Is Seidl's plan optimal for three electrons with a softened Coulomb repulsion?

On a continuous line, the unit cells from x = 0 to 8 have constant densities ρ = A 0.6, B 0.4, C 0.15, D 0.25, E 0.5, F 0.6, G 0.35, H 0.15. Pairs at distance d repel with w = 1/√(d² + 12.25). V is the least mean repulsion of any plan, a joint distribution of the 3 positions with density ρ.

Bounds on V are rounded outwards (lower ones down, upper ones up), and percentages come from the printed numbers. Numbers after “at least” are rounded down, and those after “within” up, as is the constant κ.

With ∫xρ = 11.1 and ∫x²ρ = 56.80, the mean d² of a pair is at most (56.80 − 123.21/3) ≈ 15.7, which would need a fixed centre of mass. As w is falling and convex in d², V ≥ 0.567.

The running totals of ρ are 0.6, 1, 1.15, 1.4, 1.9, 2.5, 2.85, 3. Seidl's plan puts particles where they reach t, t + 1 and t + 2, for t uniform in (0, 1), moving linearly through
t | positions | repulsion, at the unrounded positions
0 | 0, 2, 5.17 | 0.620
0.15 | 0.25, 3, 5.42 | 0.620
0.4 | 0.67, 4, 5.83 | 0.620
0.5 | 0.83, 4.2, 6 | 0.620
0.6 | 1, 4.4, 6.29 | 0.614
0.85 | 1.63, 4.9, 7 | 0.610
0.9 | 1.75, 5, 7.33 | 0.599
1 | 2, 5.17, 8 | 0.578
Integrating over t gives V ≤ 0.6137942. The plan would be optimal if w were convex in d, but w is concave below d ≈ 2.47. The tangent at d = 4.46 stays under w down to 0, and using it on that stretch makes w convex and gives V ≥ 0.5992756. The two differ because neighbours come within 1.80.

A plan on cell centres becomes a continuous one, with the same distances, when all particles slide together across their cells. This one gives V ≤ 0.6133:
probability | cells | d | repulsion, rounded
0.05 | ADF | 3, 5, 2 | 0.21693 + 0.16385 + 0.24807 = 0.62885
0.2 | ADG | 3, 6, 3 | 0.21693 + 0.14396 + 0.21693 = 0.57782
0.35 | AEF | 4, 5, 1 | 0.18814 + 0.16385 + 0.27472 = 0.62671
0.15 | BCG | 1, 5, 4 | 0.27472 + 0.16385 + 0.18814 = 0.62671
0.15 | BEH | 3, 6, 3 | 0.21693 + 0.14396 + 0.21693 = 0.57782
0.1 | BFF | 4, 4, 0 | 0.18814 + 0.18814 + 0.28571 = 0.66199

For a lower bound, take any plan and round each coordinate up or down at random, independently and without bias, to a mesh of spacing h. That adds a variance of h²/6 on average, so if w″ ≤ κ the repulsion rises by at most κh²/6 for each pair, or κh²/2 in all. Here w″ peaks at d² = 18.375, and κ = 0.00473 suffices. Whatever the plan, each cell's weight goes equally to its ends, giving node occupations m. So for any potential u on the nodes, the rounded plan costs at least the mesh bound, Σmu + min(repulsion − Σu), minimized over all their configurations. For h = 1, with an optimal u rounded:
x = 0, 1, 2, 3, 4, 5, 6, 7, 8: m = 0.3, 0.5, 0.275, 0.2, 0.375, 0.55, 0.475, 0.25, 0.075; u = 0.0198, 0.0684, 0.1195, 0.135, 0.1373, 0.1352, 0.0999, 0.0489, 0
Rounded down, Σmu is 0.28552 and the minimum is 0.32310, with particles at 2, 2 and 6.

Finer meshes, with upper bounds from sliding plans across cells of side h (the best of which stands for V in gap/V), give
h | nodes | mesh bound | κh²/2, rounded up | V ≥ | V ≤ | gap/V | time
1 | 9 | 0.6086 | 0.0024 | 0.6062 | 0.6133 | 1.2% | 0.01 s
1/2 | 17 | 0.60984 | 0.00060 | 0.60924 | 0.61125 | 0.33% | 0.01 s
1/4 | 33 | 0.61024 | 0.00015 | 0.61009 | 0.61055 | 0.075% | 0.02 s
1/8 | 65 | 0.610330 | 0.000037 | 0.610293 | 0.610409 | 0.019% | 0.05 s
1/16 | 129 | 0.610354 | 0.000010 | 0.610344 | 0.610375 | 0.0051% | 0.2 s
1/32 | 257 | 0.6103603 | 0.0000024 | 0.6103579 | 0.6103658 | 0.0013% | 2 s

In the finest mesh plan, particles can coincide, and the centre of mass has variance 0.20, against 0.50 in Seidl's. A particle's mean distance to its nearest neighbour, by its cell, is (uncertified)
cell | A | B | C | D | E | F | G | H
Seidl's plan | 2.98 | 3.30 | 2.34 | 2.12 | 1.95 | 2.32 | 1.95 | 2.46
mesh plan | 3.69 | 2.24 | 1.18 | 2.59 | 1.83 | 1.11 | 3.05 | 3.12

The best of these bounds are 0.6103579 ≤ V ≤ 0.6103658, so Seidl's plan is too high by at least 0.56%. Changing the range in w = 1/√(d² + s), and taking the better of the mesh h = 1/16 and the bounds from Seidl's plan:
s | V ≥ | V ≤ | Seidl's plan | which is
1 | 0.9183 | 0.9184 | 0.9184 | optimal, as the tangent at d = 1.28 leaves w unchanged at all its distances
4 | 0.787975 | 0.788070 | 0.788175 | too high by at least 0.013%
30.25 | 0.45374 | 0.45376 | 0.45807 | too high by at least 0.94%
110.25 | 0.26818 | 0.26819 | 0.26953 | too high by at least 0.49%